Moment bounds for a triangle of two-orbital ions with nine electrons

The cluster has six orbitals and nine electrons, with model parameters in eV:
- ions A, B and C: orbitals a and b at ε = 0, with a raised by 1; U = 1.5, J = 0.3
Each atom has Σ εᵢnᵢ + U Σ nᵢ↑nᵢ↓, plus Kanamori's (U − 5J/2)nᵢnⱼ − 2J Sᵢ·Sⱼ + J(c†ᵢ↑c†ᵢ↓cⱼ↓cⱼ↑ + h.c.) for each pair of its orbitals. The hopping −t Σσ (c†ᵢσ cⱼσ + h.c.) has t = 0.2 for A(a)–B(a), B(a)–C(a) and A(a)–C(a).

E(S) is this finite model's lowest energy with total spin S, measured from 12 eV, the rounded minimum without hopping. Do high-degree operators on single atoms or bilinears between atoms give the better lower bound?

Bounds are rounded outwards (lower ones down, upper ones up, after a tiny safety margin that can shift even round values). Gaps and percentages come from the printed numbers, and those marked ≤ are rounded up.

Writing n(s) for n electrons with spin s, the interacting atoms have these lowest energies at and near their fillings:
- A, B and C: 2(0) at 1.456; 2(1) at 1.6; 3(1/2) at 4; 4(0) at 8

Without hopping, a lowest state has 3(1/2) on A, 3(1/2) on B and 3(1/2) on C, at 4 + 4 + 4. With it, numerical eigenvectors give E(1/2) ≤ −0.15435 and E(3/2) ≤ 0.00001. For certified lower bounds we minimize ⟨H⟩ over symmetric moments that make ⟨X†Y⟩ positive semidefinite for X and Y in one list for the whole cluster, in a state annihilated by Σnᵢ − 9, by the total Sᶻ − S and S⁺, and by operators that lead to an impossible sector. The list always has 1, c, c† and the bilinears within each atom.

One route adds the bilinears between atoms, which gives the D, Q and G conditions. The other makes each interacting atom's density matrix positive, and adds the spin-½ parts of its cubic operators c†cc and quintic ones c†c†ccc, with adjoints, in which just one orbital, a hopping one, appears an odd number of times. For example, with A's orbitals numbered in order, the commutator of c₁↑ with that atom's energy is c₁↑ + 1.5n₁↓c₁↑ + 0.6n₂↑c₁↑ + 0.9n₂↓c₁↑ − 0.3S⁻₂c₁↓ + 0.3c†₁↓c₂↓c₂↑. Spin dressing adds Sᶻc↑ + S⁻c↓, with an ion's spin and another atom's hopping electron.

constraints | moments for each S | seconds | E(1/2) ≥ | E(3/2) ≥ | gap/|E(1/2)|
atomic density matrices | 35, 35 | 0.1 | −0.601 | −0.00001 | 289%
those + cubic | 63, 63 | 0.4 | −0.2121 | −0.00001 | 37%
those + cubic + quintic | 123, 123 | 0.6 | −0.2121 | −0.00001 | 37%
DQG | 52, 52 | 0.2 | −0.15438 | −0.00001 | ≤0.02%
DQG + atomic density matrices | 57, 57 | 0.5 | −0.15438 | −0.00001 | ≤0.02%
both routes | 137, 137 | 0.5 | −0.15438 | −0.00001 | ≤0.02%
both + spin dressing | 177, 177 | 0.7 | −0.15438 | −0.00001 | ≤0.02%

For the doublet, which hopping takes down to −0.154 eV, DQG ends within 0.03 meV, while the atomic route leaves 57.75 meV. The trial states put the quartet 154.36 meV above the doublet, and the table proves at least 154.34 meV. These are some uncertified optimal moments for S = 1/2, each rounded on its own, where a hop is Σσ (c†c + h.c.).

mean of | first row | with cubic | DQG | last row | trial state, symmetrized
electrons in A(a) | 1.000 | 1.001 | 1.000 | 1.000 | 1.000
electrons in A(b) | 2.000 | 1.999 | 2.000 | 2.000 | 2.000
spin squared on A | 0.750 | 0.694 | 0.703 | 0.703 | 0.703
hop A(a)–B(a) | 1.000 | 0.625 | 0.488 | 0.488 | 0.488
spin product of A and B | −0.250 | −0.222 | −0.226 | −0.226 | −0.226

Scaling every hopping changes the comparison as follows, leaving out rows with a trial energy above −0.005 eV.

S | factor | E(S) ≤ | with cubic | gap | DQG | gap
1/2 | 0.25 | −0.010140 | −0.0142 | 40% | −0.010142 | ≤0.02%
1/2 | 0.5 | −0.040149 | −0.0570 | 42% | −0.040156 | ≤0.02%
1/2 | 2 | −0.54011 | −0.6399 | 18% | −0.54016 | ≤0.01%
1/2 | 4 | −1.57963 | −1.6420 | 3.9% | −1.57966 | ≤0.01%
3/2 | 4 | −0.2357 | −0.2554 | 8.4% | −0.2378 | 0.89%